Pairing of 20 active electrons in Hückel levels of a truncated icosahedron: quasi-spin bounds

Above a frozen core, the model keeps four levels (t_1u, t_1g, h_g, t_2u) at ε = 0, 0.24, 1.16, 1.3 (in model units), with room for Ω = 3, 3, 5, 3 time-reversed pairs. All 20 electrons are paired (seniority 0). With p_j pairs in level j, and S₊ = Σ S_j₊ creating a pair in any state,
H = 0.48 p₂ + 2.32 p₃ + 2.6 p₄ − G S₊S₋, G = 0.5.
Bound the lowest energy E in this sector.

Bounds are rounded outwards (lower ones down, upper ones up), and the terms that go into them to the safe side. Gaps come from the printed numbers, unless stated otherwise.

The levels are quasi-spins 3/2, 3/2, 5/2, 3/2, with S_j₊S_j₋ = p_j(Ω_j − p_j + 1). The Fermi sea p = (3, 3, 4, 0) gives E ≤ 10.72 − 0.5·(3·1 + 3·1 + 4·2) = 3.72. The total quasi-spin is ≤ 7, so its Casimir gives S₊S₋ ≤ 10·5 = 50 and E ≥ 10.72 − 0.5·50 = −14.28. The state φ that attains 50 fills each level to 5/7, and has energy (5/7)·20.84 − 25 ≤ −10.11.

Cauchy–Schwarz. Here the hole ordering S₊S₋ = S₋S₊ + 6 does better. With weights w = 0.21, 0.23, 0.33, 0.23 of sum 1, S₋S₊ ≤ Σ S_j₋S_j₊/w_j, so H ≥ Σ f_j(p_j) − 3 with convex f_j:
f₁ = −(0.5/0.21)(p + 1)(3 − p), increments −2.38, 2.38, 7.14
f₂ = 0.48 p − (0.5/0.23)(p + 1)(3 − p), increments −1.69, 2.65, 7.00
f₃ = 2.32 p − (0.5/0.33)(p + 1)(5 − p), increments −2.23, 0.80, 3.84, 6.87, 9.90
f₄ = 2.6 p − (0.5/0.23)(p + 1)(3 − p), increments 0.43, 4.77, 9.12
The 10 smallest increments end at 6.87 (next: 7.00) and give p = (2, 2, 4, 2), so E ≥ −7.143 − 5.562 + 1.704 − 1.322 − 3 ≥ −15.33.

Pair vibrations (RPA). Close the lowest two levels, with six pairs and energy 1.44. Let b = S_j₋/√Ω_j above and S_j₊/√Ω_j below. Then b†b is at most the number of excitations and [b, b†] ≤ 1, so Bogoliubov's sum of squares for true bosons, if stable, still bounds H from below. Give the bosons the coupling 0.046, and bound the other 0.454 of G by the Casimir. The modes solve
3/z + 3/(z − 0.48) + 5/(2.32 − z) + 3/(2.6 − z) = 1/0.046.
At z = 1.95 the left side is at most 1.54 + 2.05 + 13.52 + 4.62 < 1/0.046, so this chemical potential is stable, and the roots below that are ≤ 0.114 and 0.714. Their shifts from the closed levels give the zero-point energy, and the four extra pairs count at the chemical potential, so E ≥ 1.44 + 4·1.95 − (0.114 − 0) − (0.714 − 0.48) − 0.454·50 ≥ −13.81.

Barta. No off-diagonal element of H is positive, so E is at least the least local energy Hψ/ψ of any ψ > 0. With the amplitude Π x_j^p_j on each placement of the 10 pairs, Hψ/ψ = Σ 2ε_j p_j − G[10 + (Σ p_j/x_j)(Σ (Ω_j − p_j) x_j)]. For x = 1, 0.945, 0.732, 0.699, the five lowest of the 32 fillings p and the highest are
(3, 3, 1, 3): 11.56 − 0.5·(10 + 11.8326·2.928) ≥ −10.763
(2, 0, 5, 3): 19.4 − 0.5·(10 + 13.1225·3.835) ≥ −10.763
(1, 1, 5, 3): 19.88 − 0.5·(10 + 13.1807·3.89) ≥ −10.757
(3, 3, 2, 2): 11.28 − 0.5·(10 + 11.7681·2.895) ≥ −10.755
(0, 2, 5, 3): 20.36 − 0.5·(10 + 13.2389·3.945) ≥ −10.754
(1, 3, 5, 1): 15.64 − 0.5·(10 + 12.4359·3.398) ≥ −10.489
So E ≥ −10.763.

Two-level pieces. Write H as a sum of three pieces, each with one step of the spectrum and a share of G, so that E is at least the sum of their minima. With q pairs above level k, a piece is tridiagonal in q, for two quasi-spins that Perron–Frobenius makes maximal.
k | piece | quasi-spins | q | lowest ≥
1 | 0.48 q − 0.07 S₊S₋ | 3/2, 11/2 | 7 to 10 | 0.167
2 | 1.84 q − 0.375 S₊S₋ | 3, 4 | 4 to 8 | −8.706
3 | 0.28 q − 0.055 S₊S₋ | 11/2, 3/2 | 0 to 3 | −2.208
Piece 1 has diagonal (0.7, 1.32, 2.22, 3.4) and off-diagonal −0.07·(√96, √108, √60). Shifted by −0.167, its pivots are 0.533, 0.270, 0.0962, 0.18 > 0.
Piece 2 has diagonal (−2.39, −2.05, −0.21, 3.13, 7.97) and off-diagonal −0.375·(√120, √180, √168, √96). Shifted by 8.706, its pivots are 6.32, 3.98, 2.14, 0.811, 0.024 > 0.
Piece 3 has diagonal (−1.1, −1.37, −1.42, −1.25) and off-diagonal −0.055·(√60, √108, √96). Shifted by 2.208, its pivots are 1.11, 0.674, 0.303, 0.00091 > 0.
Summing all three, E ≥ −10.747.

The projected BCS state (S₁₊ + 0.94 S₂₊ + 0.72 S₃₊ + 0.69 S₄₊)¹⁰|0⟩/10! has a squared norm of about 17.4, the t¹⁰ coefficient of (1 + t)³ (1 + 0.8836 t)³ (1 + 0.5184 t)⁵ (1 + 0.4761 t)³. It has ⟨p⟩ ≈ 2.40, 2.34, 3.33, 1.93 and, from unrounded values, Σ 2ε_j⟨p_j⟩ ≤ 13.86557 and ⟨S₊S₋⟩ ≥ 48.98503, so E ≤ 13.86557 − 0.5·48.98503 ≤ −10.6269. Barta's least and greatest local energies Hψ/ψ for a converged ψ > 0 (32 components, 10 ms) give −10.6273 ≤ E ≤ −10.6272, with ⟨p⟩ ≈ 2.40, 2.33, 3.33, 1.94. That upper bound is a gain of 14.3472 on the sea, of which this projected state misses 0.0021%.

The column G = 0.5 gives the gap from each lower bound above to −10.6272, as a share of that gain. The other two use their own gains, and retuned, unrounded bounds.
method | G = 0.125 | G = 0.5 | G = 2 | time
Casimir | 119% | 25% | 5.9% | <1 ms
Cauchy–Schwarz | 32% | 33% | 32% | 30 ms
bosons | 82% | 22% | 5.2% | 70 ms
Barta | 8.6% | 0.95% | 0.055% | 20 ms
two-level pieces | 14% | 0.84% | 0.046% | 30 ms